Ising model on the stuffed kagome lattice: how to share the energy among clusters

The infinite stuffed kagome lattice consists of the integer points (x, y), of type A where x and y are both even and B elsewhere, with metric R² = x² + xy + y². Each site has a spin σ = ±1, and H = Σ J σᵢσⱼ − Σ h σᵢ, counting each pair once, with couplings labelled by symmetry class.

class | R² | example | pairs per site
1 | 1 | (0,0) to (1,0), A–B | 3/2
1′ | 1 | (1,0) to (0,1), B–B | 3/2
2′ | 3 | (−1,0) to (0,1), B–B | 3/2

Bound the ground-state energy per site, E₀, for (J₁, J₁′, J₂′, h) = (8, 7, 3, 16), (4, 3, 1, 11) and (−5, 5, −1, 7).

Lower bounds given as decimals are rounded down. Gaps come from the printed bounds.

With spatial averages M = ⟨σ⟩ and C = ⟨σᵢσⱼ⟩, the energy per site is E = (3/2)J₁C₁ + (3/2)J₁′C₁′ + (3/2)J₂′C₂′ − (1/4)hM_A − (3/4)hM_B. If a cluster's energy ε averages to E over its symmetry images, then E₀ ≥ min ε. Equal shares divide each coefficient by the number of such terms in the cluster. Optimized shares, from a linear program, move weight between terms that are congruent under the lattice's symmetries. Consistent marginals also allow differences of congruent products that are not in H, which average to zero too. Every bound is checked exactly on all states. The clusters need not be nested, and a site's letter also stands for its value.

sites | cluster | terms in M_A, M_B, C₁, C₁′, C₂′ | states up to symmetry
7 | a (0,−1), b (1,−1), c (−1,0), d (0,0), e (1,0), f (−1,1), g (0,1) | 1, 6, 6, 6, 6 | 26
9 | a (0,−1), b (1,−1), c (2,−1), d (−1,0), e (0,0), f (1,0), g (−1,1), k (0,1), l (1,1) | 1, 8, 6, 10, 7 | 288
13 | a (1,−2), b (−1,−1), c (0,−1), d (1,−1), e (2,−1), f (−1,0), g (0,0), k (1,0), l (−2,1), m (−1,1), o (0,1), p (1,1), r (−1,2) | 1, 12, 6, 18, 12 | 828

The 7-site cluster can be checked by hand. The table below lists its states up to symmetry, with their sums of the terms in M_A, M_B, C₁, C₁′, C₂′, and their energies.
For (8, 7, 3, 16), equal shares for (M_A, M_B, C₁, C₁′, C₂′) are (−4, −2, 2, 7/4, 3/4), which gives ε₁ ≥ −10.
For (4, 3, 1, 11), equal shares are (−11/4, −11/8, 1, 3/4, 1/4), which gives ε₂ ≥ −23/4.
For (−5, 5, −1, 7), equal shares are (−7/4, −7/8, −5/4, 5/4, −1/4), which gives ε₃ ≥ −43/4.

abcdefg | sums of its terms | 4ε₁ | 8ε₂ | 8ε₃
+++++++ | 1, 6, 6, 6, 6 | 44 | 8 | −68
++++++− | 1, 4, 4, 2, 2 | 4 | −18 | −66
+++++−− | 1, 2, 2, 2, −2 | −8 | −20 | −24
++++−−+ | 1, 2, 2, −2, 2 | −24 | −36 | −72
++++−−− | 1, 0, 0, 2, −2 | −8 | −14 | 10
+++−+++ | −1, 6, −6, 6, 6 | −20 | −44 | 80
+++−++− | −1, 4, −4, 2, 2 | −28 | −38 | 42
+++−+−− | −1, 2, −2, 2, −2 | −8 | −8 | 44
+++−−−+ | −1, 2, −2, −2, 2 | −24 | −24 | −4
+++−−−− | −1, 0, 0, 2, −2 | 24 | 30 | 38
++−+−++ | 1, 2, 2, −2, −2 | −36 | −44 | −64
++−+−+− | 1, 0, 0, −2, −2 | −36 | −38 | −30
++−+−−− | 1, −2, −2, 2, −2 | −8 | −8 | 44
++−−−++ | −1, 2, −2, −2, −2 | −36 | −32 | 4
++−−−+− | −1, 0, 0, −2, −2 | −4 | 6 | −2
++−−−−− | −1, −2, 2, 2, −2 | 56 | 68 | 32
+−−+++− | 1, 0, 0, −6, 6 | −40 | −46 | −86
+−−++−− | 1, −2, −2, −2, 2 | −24 | −24 | −4
+−−+−−+ | 1, −2, −2, −2, −2 | −36 | −32 | 4
+−−+−−− | 1, −4, −4, 2, 2 | 4 | 6 | 70
+−−−++− | −1, 0, 0, −6, 6 | −8 | −2 | −58
+−−−+−− | −1, −2, 2, −2, 2 | 40 | 52 | −16
+−−−−−+ | −1, −2, 2, −2, −2 | 28 | 44 | −8
+−−−−−− | −1, −4, 4, 2, 2 | 100 | 114 | 18
−−−+−−− | 1, −6, −6, 6, 6 | 44 | 44 | 136
−−−−−−− | −1, −6, 6, 6, 6 | 172 | 184 | 44

For (8, 7, 3, 16), take σ = −1 only where x + y ≡ 1 mod 2 (4-site cell). Its moments (M_A, M_B, C₁, C₁′, C₂′) are (1, −1/3, −1/3, −1/3, −1/3), so E₀ ≤ −9. The table gives a lowest state of each cluster under equal shares, and its lower bounds. Gaps, in brackets, are relative to the ordering energy (a uniformly random configuration’s energy minus this one’s), 9. Consistent marginals gain nothing over optimized shares on these clusters. An entry “same” repeats the bound to its left.

sites | lowest state | equal | optimized
7 | +−−+++− | −10 (11%) | same
9 | +−+−+−−++ | −899/70 (43%) | −9
13 | ++−−+−+−+−−++ | −15 (67%) | −9

So E₀ = −9. On 9 sites equal shares pick +−+−+−−++, which, averaged over the cluster's symmetries, gives ⟨d⟩ = −1 but ⟨c⟩ = 1, although these are congruent.

For (4, 3, 1, 11), take σ = −1 only where x − y ≡ 0 mod 3 (12-site √3×√3 cell). Its moments are (1/3, 1/3, −1/3, −1/3, 1), so E₀ ≤ −17/3. Gaps, in brackets, are relative to the ordering energy, 17/3. Consistent marginals gain nothing over optimized shares on these clusters.

sites | lowest state | equal | optimized
7 | +−−+++− | −23/4 (1.5%) | same
9 | +++−+−+−+ | −6.827 (20%) | −17/3
13 | ++−−+−+−+−−++ | −35/4 (54%) | −17/3

So E₀ = −17/3. On 9 sites equal shares pick +++−+−+−+, which gives ⟨f⟩ = −1 but ⟨c⟩ = 1.

For (−5, 5, −1, 7), take σ = −1 only at (0,1), (3,1), (1,2), with periods (2,2), (−2,4) (12-site √3×√3 cell). Its moments are (1, 1/3, 1/3, −1/3, 1), so E₀ ≤ −10. Gaps, in brackets, are relative to the ordering energy, 10. Consistent marginals gain nothing over optimized shares on these clusters.

sites | lowest state | equal | optimized
7 | +−−+++− | −43/4 (7.5%) | same
9 | ++−+++++− | −95/8 (19%) | −10
13 | −−++−+++−++−− | −53/4 (33%) | −10

So E₀ = −10.

The linear programs for the two largest clusters took 0.2 s on 9 sites and 0.3 s on 13 sites.